He⁺ at 2 bohr from a dielectric: a lower bound from the local energy, built term by term

An electron is kept in z > 0 by a hard wall, and is at distance b from a nucleus B of charge 2, fixed on the z axis at z = 2. Its distance from B's mirror image A is a. The medium behind the wall gives each charge an image of −0.5 times that charge. E is the ground-state energy. In atomic units, without the constant Coulomb energy between A and B,
  H = −∇²/2 + V, with V = 1/a − 2/b − 1/(8z).
A large variational calculation gives E ≈ −1.81270 (computed), and the continuum starts at −0.0078125. The task is to prove a lower bound without a basis set.

The configurations are 0 ≤ a − b ≤ 4 ≤ a + b. Let c = (a² + b² − 16)/(2ab), the cosine of the angle between the directions to A and B. Also z = (a² − b²)/8. The lowest state is unique and has no nodes, so it is a function of a and b. With Δ = ∇²,
  |∇a|² = 1, |∇b|² = 1, ∇a·∇b = c, Δa = 2/a, Δb = 2/b.

The local energy of φ = exp(−S) is
  W = Hφ/φ = V + ΔS/2 − |∇S|²/2.
For any state ψ of this form, integration by parts gives ⟨ψ|H − W|ψ⟩ = ∫|∇ψ − ψ∇φ/φ|²/2 ≥ 0, so E ≥ inf W (Barta's inequality). Here S must be finite inside the region. It may have cusps, but no kink across a surface, which would add a delta function to W. W is concave in the coefficients of S, so optimizing them is a convex problem with one constraint for each configuration, and only a few constraints are active. Adding a multiple of f to S changes W at the rate Δf/2 − ∇S·∇f. It can raise the best bound by at most its coefficient times the sum of these rates, weighted by the active constraints' Lagrange multipliers. Limits are for ε → 0⁺. Where W diverges, the constraint is that its leading coefficient is not negative, and the rates are those of that coefficient. The rates use the printed coefficients. Multipliers and optimized values are only computed. The multipliers add up to 1, apart from those where W diverges, and negligible ones are left out. “Proved” means that W ≥ the bound, with its denominators cleared, was verified rigorously for all configurations by Bernstein subdivision. Proved bounds are rounded down, and the gaps and their percentages come from the bounds and E as printed.

Start with S = αb + βa + γ ln(a² − b²), for which
  W = (β + 1)/a + (α − 2)/b − 1/(8z) − 2γa²/(a² − b²)² − 2γb²/(a² − b²)² + 4γabc/(a² − b²)² − (β + 2γa/(a² − b²))²/2 − (α − 2γb/(a² − b²))²/2 − c(α − 2γb/(a² − b²))(β + 2γa/(a² − b²)).
With γ = −0.08, β = 0 and α = 2, E ≥ −2.12 is proved, which leaves a gap of 0.31 to the computed E.
At the optimum, the active constraints are:
  (1) a = 1/ε + 2 + 1.175ε, b = 1/ε + 2 − 1.175ε (far away): W → −α²/2 − αβ − β²/2 − 3200γ²/2209 − 3200γ/2209 − 10/47, multiplier 0.57
  (2) a = 2.27, b = 1.73 (between A and B): multiplier 0.43
  (3) a = 4 + ε, b = ε (at B): εW → α − 2, multiplier 1.9
Constraint (2) lies on a = 2 + 0.5ℓ, b = 2 − 0.5ℓ for some ℓ, where
  W = −γ(4 + ℓ)²/(32ℓ²) − γ(16 − ℓ²)/(16ℓ²) − γ(4 − ℓ)²/(32ℓ²) − 1/(4ℓ) + 2(β + 1)/(4 + ℓ) + 2(α − 2)/(4 − ℓ) − (0.25γ(4 + ℓ)/ℓ + 0.25γ(4 − ℓ)/ℓ − α + β)²/2.

Each new term comes from a scan of simple ones, with constants sized from the variational wave function. Every candidate in turn is added, with all the coefficients roughly optimized, and one is picked by how much of the gap it closes, with a penalty for a long Δf. The other candidates shown are sampled afterwards, favouring those that gain, but leaving out any that beat it or nearly tie. Pairs of the candidates shown are tried too, though some may be skipped. A pair is kept only if it looks clearly better than those tried that include the term picked and have no tiny coefficient. The search also tries dropping a term that it added earlier, or changing any constant in it. These tries are reported only when they are adopted.

Round 1. About 60 candidates are tried for a term δf, including these:
  f = b²/(2 + b), Δf = 6/(2 + b) − 6b/(2 + b)² + 2b²/(2 + b)³.
  f = ln(5 + a² + b²), Δf = 4(31 + a² + b²)/(5 + a² + b²)².
  f = 1/(a² + b²), Δf = −4(32 − a² − b²)/(a² + b²)³.
  f = ln(5 + a² − b²), Δf = −64/(5 + a² − b²)².
  f = b²/a, Δf = 6/a − 4bc/a².
With all the coefficients optimized again:
  f | rates at (1), (2), (3) | weighted sum | best δ | bound
  b²/(2 + b) | −2, −1.1, 0 | −1.6 | −0.21 | −1.878
  ln(5 + a² + b²) | 0, 0.64, 0 | 0.28 | 0.13 | −2.073
  1/(a² + b²) | 0, −0.13, 0 | −0.056 | −0.86 | −2.077
  ln(5 + a² − b²) | −0.23, 1.9, 0 | 0.69 | 0.95 | −1.836
  b²/a | −2, −2.8, 0 | −2.3 | −0.19 | −1.863
Keep ln(5 + a² − b²), so that S = αb + βa + γ ln(a² − b²) + δ ln(5 + a² − b²).
With δ = 0.95, γ = −0.4, β = −0.167 and α = 2.016, E ≥ −1.837 is proved, which leaves a gap of 0.024.
At the optimum, the active constraints are:
  (1) a = 4.51, b = 0.55: multiplier 0.5
  (2) a = 3.61, b = 0.39 (between A and B): multiplier 0.42
  (3) a = 1/ε + 2 + 2.35ε, b = 1/ε + 2 − 2.35ε (far away): W → −α²/2 − αβ − β²/2 − 800γ²/2209 − 200γδ/423 − 25δ²/162 − 800γ/2209 − 25δ/162 − 5/47, multiplier 0.08

Round 2. About 60 candidates are tried for a term ηf, including these:
  f = 1/a, Δf = 0.
  f = (a − b)³, Δf = −6a²/b + 30a + 6b²/a − 30b − 12ac + 12bc.
  f = (a − b)⁵, Δf = 10(a − b)⁴/a − 10(a − b)⁴/b + 40(1 − c)(a − b)³.
  f = ln(5 + a + b), Δf = 2/(a(5 + a + b)) + 2/(b(5 + a + b)) − 2(1 + c)/(5 + a + b)².
  f = ln(1 + b), Δf = 2/(b(1 + b)) − 1/(1 + b)².
  f = ln(2 + b²), Δf = 6/(2 + b²) − 4b²/(2 + b²)².
  f = ln(a), Δf = 1/a².
With all the coefficients optimized again:
  f | rates at (1), (2), (3) | weighted sum | best η | bound
  1/a | 0.092, −0.15, 0 | −0.017 | −1.3 | −1.8209
  (a − b)³ | −68, 92, 0 | 4.6 | 0.00019 | −1.8358
  (a − b)⁵ | −1730, 2260, 0 | 84 | no gain (meaning under about 1% of what is left to gain)
  ln(5 + a + b) | −0.20, 0.32, 0 | 0.034 | 0.33 | −1.8272
  ln(1 + b) | −0.32, 0.14, 0 | −0.10 | −0.065 | −1.8312
  ln(2 + b²) | 0.24, 0.60, 0 | 0.37 | 0.033 | −1.8286
  ln(a) | −0.39, 0.59, 0 | 0.053 | 0.39 | −1.8217
Keep 1/a, so that S = αb + βa + γ ln(a² − b²) + δ ln(5 + a² − b²) + η/a.
With η = −1.3, δ = 0.95, γ = −0.66, β = −0.122 and α = 2.0033, E ≥ −1.8213 is proved, which leaves a gap of 0.0086.
At the optimum, the active constraints are:
  (1) a = 4.2, b = 0.62: multiplier 0.77
  (2) a = 3.81, b = 0.19 (between A and B): multiplier 0.14
  (3) a = 2.7, b = 1.6: multiplier 0.07
  (4) a = 1/ε + 2 + 4ε, b = 1/ε + 2 − 4ε (far away): W → −α²/2 − αβ − β²/2 − γ²/8 − 4γδ/21 − 32δ²/441 − γ/8 − 32δ/441 − 1/16, multiplier 0.02

Round 3. About 45 candidates are tried for a term ζf, including these:
  f = (a − b)⁵.
  f = b²/a.
  f = (a − b)²/(10 + (a − b)²), Δf = 20(160 − 78a² + 156ab − 78b² + a⁴ − 4a³b + 6a²b² − 4ab³ + b⁴)/(ab(10 + a² − 2ab + b²)³).
  f = (a − b)⁶, Δf = 12(a − b)⁵/a − 12(a − b)⁵/b + 60(1 − c)(a − b)⁴.
  f = b²/(2 + b).
  f = (a − b)⁴, Δf = 8(a − b)³/a − 8(a − b)³/b + 24(1 − c)(a − b)².
  f = b(a − b)², Δf = 2a²/b − 12a − 4b²/a + 18b + 4ac − 8bc.
With all the coefficients optimized again:
  f | rates at (1), (2), (3), (4) | weighted sum | best ζ | bound
  (a − b)⁵ | 440, 1100, 73, 0 | 500 | 0.0000071 | −1.8184
  b²/a | 0.115, 0.608, −1.85, −1.88 | 0.0066 | no gain
  (a − b)²/(10 + (a − b)²) | −0.049, −0.23, 0.80, 0 | −0.014 | −0.048 | −1.8205
  (a − b)⁶ | 2500, 6600, 110, 0 | 2900 | 0.0000012 | −1.8182
  b²/(2 + b) | 0.064, 0.92, −1.0, −1.9 | 0.070 | 0.0055 | −1.8207
  (a − b)⁴ | 67, 130, 45, 0 | 73 | 0.000048 | −1.8189
  b(a − b)² | −9.1, 28, 13, 0 | −2.2 | −0.00075 | −1.8197
Keep (a − b)⁶, so that S = αb + βa + γ ln(a² − b²) + δ ln(5 + a² − b²) + η/a + ζ(a − b)⁶.
With ζ = 0.0000012, η = −1.2, δ = 0.86, γ = −0.577, β = −0.1292 and α = 2.0076, E ≥ −1.8184 is proved, which leaves a gap of 0.0057.
At the optimum, the active constraints are:
  (1) a = 4, b = 0.54: multiplier 0.71
  (2) a = 4.26, b = 0.26 (on the axis): multiplier 0.16
  (3) a = 2.75, b = 1.56: multiplier 0.11
  (4) a = 1/ε + 2 + 3.5ε, b = 1/ε + 2 − 3.5ε (far away): W → −α²/2 − αβ − β²/2 − 8γ²/49 − 32γδ/133 − 32δ²/361 − 8γ/49 − 32δ/361 − 1/14, multiplier 0.02

Round 4. About 40 candidates are tried for a term κf, including these:
  f = ab/(a + b), Δf = −2(16ab − a⁴ − a³b − ab³ − b⁴)/(ab(a + b)³).
  f = ln(2 + b²).
  f = 1/(a² + b²).
  f = ln(2 + a + b), Δf = 2/(a(2 + a + b)) + 2/(b(2 + a + b)) − 2(1 + c)/(2 + a + b)².
  f = a/(a + b), Δf = 2/(a(a + b)) − 2(2 + c)/(a + b)² − 2a/(b(a + b)²) + 4a(1 + c)/(a + b)³.
Two more from the sample are left out, because their weighted sums of rates are unreliable.
With all the coefficients optimized again:
  f | rates at (1), (2), (3), (4) | weighted sum | best κ | bound
  ab/(a + b) | −0.283, 1.47, −0.570, −0.939 | −0.047 | −0.0059 | −1.8181
  ln(2 + b²) | 0.26, 0.92, −1.1, 0 | 0.21 | 0.0025 | −1.8179
  1/(a² + b²) | 0.0046, 0.050, −0.063, 0 | 0.0043 | 0.64 | −1.8170
  ln(2 + a + b) | −0.028, −0.031, 0.058, 0 | −0.018 | −0.13 | −1.8172
  a/(a + b) | 0.071, −0.32, 0.40, 0 | 0.043 | 0.026 | −1.8176
Keep 1/(a² + b²), so that S = αb + βa + γ ln(a² − b²) + δ ln(5 + a² − b²) + η/a + ζ(a − b)⁶ + κ/(a² + b²).
With κ = 0.6, ζ = 0.0000012, η = −2, δ = 1.04, γ = −0.754, β = −0.1408 and α = 2.008, E ≥ −1.8172 is proved, which leaves a gap of 0.0045.

In all, S = 2.008b − 0.1408a − 0.754 ln(a² − b²) + 1.04 ln(5 + a² − b²) − 2/a + 0.0000012(a − b)⁶ + 0.6/(a² + b²)
gives E ≥ −1.8172. The gap is 1.5% of the first one, and 0.25% of the binding energy. Optimized, all the terms give −1.8170, and leaving out one that was added earlier would give:
  without ln(5 + a² − b²): −1.962
  without 1/a: −1.8236
  without (a − b)⁶: −1.8202